Moment hierarchy for a compass-type model on the kagome lattice with bonds across the hexagons, K = (−1, −1)

Spins 1/2 with Pauli matrices σ = (X, Y, Z) sit on the infinite kagome lattice with bonds across the hexagons. Its 2D cell has three sites (A1 to A3), and A2(1,−1) is A2 shifted by (1,−1) cells. Each cell's nine bonds form two symmetry classes:
class 1, K₁ = −1: x-bonds A1–A2(1,−1), A1–A3(0,−1), A2–A3(−1,0); y-bonds A1–A2, A1–A3, A2–A3 (making a connected net)
class 2, K₂ = −1: z-bonds A1–A1(1,0), A2–A2(0,1), A3–A3(1,−1) (diameters of the hexagons, making chains)
H = Σ K σᵞᵢσᵞⱼ counts each bond once. Here γ is the bond's own axis. Bound the ground-state energy per site, e.

Bounds and proved ranges are rounded outwards (lower ends down, upper ends up). Gaps and percentages come from the printed numbers.

Let k₁, k₂ be the means of ⟨σᵞσᵞ⟩ over each class. Then e = −2k₁ − k₂. A symmetry that permutes the bonds' axes permutes X, Y and Z with them, by a rotation that includes time reversal if the permutation is odd. Squares give a first bound. Products are symmetrized, so that anticommuting strings cancel, and a string outside H is bounded by ±1.
Call A1 site 0 and A3(0,−1), A2(1,−1), A2, A3, A1(1,0), A1(−1,0) sites 1 to 6, with T₁ = X₀X₁+X₀X₂+Y₀Y₃+Y₀Y₄ and T₂ = Z₀Z₅+Z₀Z₆. For V = −2.97 + T₁ + 0.83 T₂,
  0 ≤ V² = 8.8209 − 5.94 T₁ − 4.9302 T₂ + T₁² + 1.66 T₁T₂ + 0.6889 T₂².
On average T₁ = 4k₁, T₂ = 2k₂, T₁² = 4 + 4k₁, T₁T₂ = 0 and T₂² ≤ 4, so −19.76 k₁ − 9.8604 k₂ ≥ −15.5765.
Multiplying by 0.1012 gives e ≥ −1.57635 + R, with the remainder R = −0.00029 k₁ − 0.00213 k₂ (rounded away from zero). Since k₁ ≤ 1 and k₂ ≤ 1, R ≥ −0.00242. So e ≥ −1.5788.

Any state bounds e from above. These repeat a unit along the given cell vectors, perhaps with commuting or disjoint gates on top, so that interval arithmetic can evaluate them on the infinite lattice.
optimized unit | repeated by | e ≤
three unentangled spins | (1,0) (0,1) | −1 + 10⁻⁶
three spins with 9 commuting gates exp(−iθSᶻSᶻ), one a bond, in local axes | (1,0) (0,1) | −1.2835
one 15-site cluster | (2,−3) (1,1) | −1.2412
one 12-site cluster joined by three 4-site gates | (2,−2) (1,1) | −1.3158

The matrix ⟨P†Q⟩ over any list of operators is positive semidefinite in every state. A ground state averaged over symmetries keeps its energy, so entries can be equated under translations and 12 point operations, and many vanish or coincide by spin symmetries and time reversal. Optimizing over the remaining entries, or moments, is a semidefinite program, whose dual certificate is verified in interval arithmetic. The list is centred on A1, with 1 included, and reach is the sum of an operator's sites' distances from the centre, in bonds. For example, with A1, A3(0,−1), A2, A1(1,0) as sites 0 to 3, the matrix's real part includes
P \ Q | X₀ | X₁ | iY₀Z₃ | iZ₀Y₂
X₀ | 1 | k₁ | −k₂ | k₁
X₁ | k₁ | 1 | 0 | 0
iY₀Z₃ | −k₂ | 0 | 1 | 0
iZ₀Y₂ | k₁ | 0 | 0 | 1

rung | operators added (how many) | moments | e ≥ | relative gap to −1.3158 | uncertified k₁, k₂ | seconds
1 | X, Y, Z to reach 1 (21); H's own bond strings to reach 1 (6) | 3 | −1.5777 | 20% | 0.51, 0.56 | <0.1
2 | X, Y, Z to reach 6 (723); H's own bond strings to reach 8 (238) | 467 | −1.5777 | 20% | 0.51, 0.56 | 1
3 | other Pauli strings on bonds to reach 12 (5040) | 539 | −1.4585 | 11% | 0.52, 0.42 | 1
4 | products of spins two steps apart to reach 3 (567) | 714 | −1.4585 | 11% | 0.52, 0.42 | 2
5 | three-spin products to reach 3 (1107) | 826 | −1.4212 | 8.0% | 0.49, 0.45 | 3
6 | H's own bond strings to reach 9 (356); products of spins two steps apart to reach 9 (8667); three-spin products to reach 4 (1863) | 2537 | −1.4145 | 7.5% | 0.49, 0.44 | 28
Three-spin products live on connected triples.

Starting from rung 5's −1.4212, each group of operators is either dropped or extended by one shell, and the extensions' gains were used to choose rung 6:
operators | e ≥ if dropped | next reach (how many) | moments | e ≥ if extended
X, Y, Z | −1.4292 | not run | – | –
H's own bond strings | −1.4273 | 9 (356) | 1112 | −1.4207
other Pauli strings on bonds | −1.4331 | not run | – | –
products of spins two steps apart | −1.4218 | 4 (1449) | 922 | −1.4162
three-spin products | −1.4585 | 4 (1863) | 1837 | −1.4207
Dropping three-spin products costs most, 0.0373 or 35% of that rung's gap. Of the extensions that were run, that of products of spins two steps apart gains most, 0.005 or 4.7% of that rung's gap. Adding other Pauli strings on bonds gained 0.1192 at first, but only 0.0119 of that is lost by dropping them now.

Rung 6 raises the −1.5788 worked out above to −1.4145, with a separate certificate that isn't printed. So −1.4145 ≤ e ≤ −1.3158, which is 0.3158 to 0.4145 below the unentangled state's −1. Diagonalizing 15 sites with periods (2,−3) (1,1) gives an uncertified −1.3481. Minimizing and maximizing a mean under rung 5 and e ≤ −1.3158 bounds it too.
symmetry-averaged mean | rung 6, uncertified | best trial state | proved range
k₁ | 0.486 | 0.345 | 0.244 to 0.599
k₂ | 0.443 | 0.627 | 0.119 to 0.828

At other values of K₂, rung 5 and a state with commuting gates, its repeating unit and angles chosen afresh for each row, give these bounds, beside the rung's uncertified means:
K₂ | e ≥ | e ≤ | relative gap | k₁ | k₂
−1.75 | −1.9375 | −1.9096 | 1.5% | 0.22 | 0.85
−1.5 | −1.7334 | −1.6880 | 2.7% | 0.29 | 0.77
−1.25 | −1.5563 | −1.4773 | 5.3% | 0.38 | 0.63
−0.75 | −1.3285 | −1.2182 | 9.1% | 0.55 | 0.30
−0.5 | −1.2663 | −1.1885 | 6.5% | 0.58 | 0.20
0 | −1.2080 | −1.1648 | 3.7% | 0.60 | 0.00